Ground state of a quantum graph with two independent loops and five Dirichlet ends

The wires are BC, CD, CO, GO of length 2; AB, BE, FO of length 3; AG, DF, EF, EG, AO, DO of length 6. On each, the Hamiltonian is −d²/dx². At an end marked O, ψ = 0. At the vertices A to G, ψ is continuous and its outgoing slopes add up to zero. Bound the lowest level λ₁.

Bounds are rounded outwards (lower ones down, upper ones up), and the tabulated energies are rounded up. Gaps come from the printed bounds.

The total length is 53, and every point has two routes to O that share no wire, so rearrangement onto an interval gives λ₁ ≥ π²/2809 ≥ 0.00351.

The torsion function w solves −w″ = 1. Its vertex values, named after the vertices, obey Σ(own − neighbour's)/ℓ = Σℓ/2, summed over a vertex's wires, of lengths ℓ:

4A − 2B − G = 45
−2A + 7B − 3C − 2E = 24
−B + 3C − D = 6
−3C + 5D − F = 42
−2B + 4E − F − G = 45
−D − E + 4F = 45
−A − E + 5G = 42

So (A, B, C, D, E, F, G) = (10626, 10764, 7046, 8544, 12819, 8772, 7251)/305.

wire | ℓ | w, with x from the first end | maximum | ∫w | ∫w²
AB | 3 | 10626/305 + 1007x/610 − x²/2 | 36.20 at x = 1007/610 | 107.45 | 3849
AG | 6 | 10626/305 + 141x/122 − x²/2 | 35.51 at x = 141/122 | 193.84 | 6334
BC | 2 | 10764/305 − 1554x/305 − x²/2 | 35.29 at B | 59.06 | 1769
BE | 3 | 10764/305 + 457x/122 − x²/2 | 42.03 at E | 118.23 | 4671
CD | 2 | 7046/305 + 1054x/305 − x²/2 | 28.01 at D | 51.78 | 1345
DF | 6 | 8544/305 + 953x/305 − x²/2 | 32.89 at x = 953/305 | 188.32 | 5922
EF | 6 | 12819/305 + 481x/610 − x²/2 | 42.34 at x = 481/610 | 230.37 | 8944
EG | 6 | 12819/305 − 13x/305 − x²/2 | 42.03 at E | 215.41 | 7911
AO | 6 | 10626/305 − 856x/305 − x²/2 | 34.84 at A | 122.52 | 3119
CO | 2 | 7046/305 − 3218x/305 − x²/2 | 23.10 at C | 23.77 | 371
DO | 6 | 8544/305 − 509x/305 − x²/2 | 28.01 at D | 102.04 | 2139
FO | 3 | 8772/305 − 4933x/610 − x²/2 | 28.76 at F | 45.39 | 894
GO | 2 | 7251/305 − 6641x/610 − x²/2 | 23.77 at G | 24.44 | 393

For a positive function, the least value of −w″/w is a lower bound (Barta), so λ₁ ≥ 1/max w ≥ 0.02361. As a trial state, w gives λ₁ ≤ ∫w/∫w² ≈ 1482.6/47661, at most 0.03111.

Grounding one more vertex (ψ = 0 there) gives a lowest level of at most λ₂. The new torsion function peaks at 32.55 for A, 24.94 for B, 32.91 for C, 35.15 for D, 23.37 for E, 31.66 for F and 33.72 for G. With E grounded it has A = 14916/667, B = 21063/1334, C = 18587/1334, D = 13347/667, F = 21681/1334, G = 8586/667 and peaks on AG, so Barta gives λ₂ ≥ 0.0427.

With more digits, the energy of w is 1482.62/47660.9 ≈ 0.031108, and its variance is 53/47660.9 − 0.031108² ≈ 0.0001443. Temple's bound is 0.031108 − 0.0001443/(0.0427 − 0.031108), so λ₁ ≥ 0.01865, no better than Barta's 0.02361. Each further step solves −v″ = w and replaces w by v. The table gives its energy and variance, and Temple's bound both with λ₂ ≥ 0.0427 and with λ₂ ≥ 0.0705, which an exact count of levels proves.

step | upper | variance | lower, with 0.0427 | with 0.0705 | smaller gap/upper | time so far
1 | 0.03111 | 0.0001443 | 0.01865 | 0.02744 | 12% | <1 ms
2 | 0.0306361 | 2.6×10⁻⁶ | 0.030420 | 0.030570 | 0.22% | 2 ms
3 | 0.03060434 | 2.3×10⁻⁷ | 0.0305853 | 0.0305985 | 0.019% | 3 ms
4 | 0.030601123 | 2.44×10⁻⁸ | 0.03059910 | 0.03060051 | 0.0020% | 5 ms